Testing the correlations of four spins 1/2

Let Cᵢⱼ = 4⟨Sᵢ·Sⱼ⟩, with ħ = 1. Does any state have these values?
  (a) C₁₂ = −0.6, C₁₃ = 0, C₁₄ = −1.1, C₂₃ = −2.4, C₂₄ = 0, C₃₄ = −0.8
  (b) C₁₂ = −1.2, C₁₃ = −1.8, C₁₄ = 0, C₂₃ = −0.2, C₂₄ = −1.8, C₃₄ = −0.4
  (c) C₁₂ = −0.2, C₁₃ = −1.8, C₁₄ = −1, C₂₃ = −0.9, C₂₄ = −1.8, C₃₄ = −0.3
  (d) C₁₂ = 0.6, C₁₃ = −0.6, C₁₄ = −2.3, C₂₃ = −2.1, C₂₄ = −0.6, C₃₄ = −0.2

(a) Each lies in a pair's range, [−3, 1]. The total spin S of a group fixes Σ Sᵢ·Sⱼ over its pairs at [S(S+1) − Σ s(s+1)]/2, and two groups with largest spins a ≥ b have a scalar product of at least −b(a + 1). So sums of C have floors, which the tables test on each group of sites.

For three sites, the sum over all pairs is at least 4·(3/4 − 3·(3/4))/2, at S = 1/2. The sum from each site in turn to the rest, such as C₁₂ + C₁₃, is at least 4·(−1/2)·2.
sites | all pairs ≥ −3 | each site with the rest ≥ −4
1 2 3 | −3 | −0.6, −3, −2.4
1 2 4 | −1.7 | −1.7, −0.6, −1.1
1 3 4 | −1.9 | −1.1, −0.8, −1.9
2 3 4 | −3.2 | −2.4, −3.2, −0.8

So no state has them: C₂₃ + C₂₄ + C₃₄ = −2.4 − 0.8 = −3.2 is 6.7% beyond its floor.

(b) Each lies in a pair's range, [−3, 1].

sites | all pairs ≥ −3 | each site with the rest ≥ −4
1 2 3 | −3.2 | −3, −1.4, −2
1 2 4 | −3 | −1.2, −3, −1.8
1 3 4 | −2.2 | −1.8, −2.2, −0.4
2 3 4 | −2.4 | −2, −0.6, −2.2

So no state has them: C₁₂ + C₁₃ + C₂₃ = −1.2 − 1.8 − 0.2 = −3.2 is 6.7% beyond its floor.

(c) Each lies in a pair's range, [−3, 1].

sites | all pairs ≥ −3 | each site with the rest ≥ −4
1 2 3 | −2.9 | −2, −1.1, −2.7
1 2 4 | −3 | −1.2, −2, −2.8
1 3 4 | −3.1 | −2.8, −2.1, −1.3
2 3 4 | −3 | −2.7, −1.2, −2.1

So no state has them: C₁₃ + C₁₄ + C₃₄ = −1.8 − 1 − 0.3 = −3.1 is 3.3% beyond its floor.

(d) Each lies in a pair's range, [−3, 1].

sites | all pairs ≥ −3 | each site with the rest ≥ −4
1 2 3 | −2.1 | 0, −1.5, −2.7
1 2 4 | −2.3 | −1.7, 0, −2.9
1 3 4 | −3.1 | −2.9, −0.8, −2.5
2 3 4 | −2.9 | −2.7, −2.3, −0.8

So no state has them: C₁₃ + C₁₄ + C₃₄ = −0.6 − 2.3 − 0.2 = −3.1 is 3.3% beyond its floor.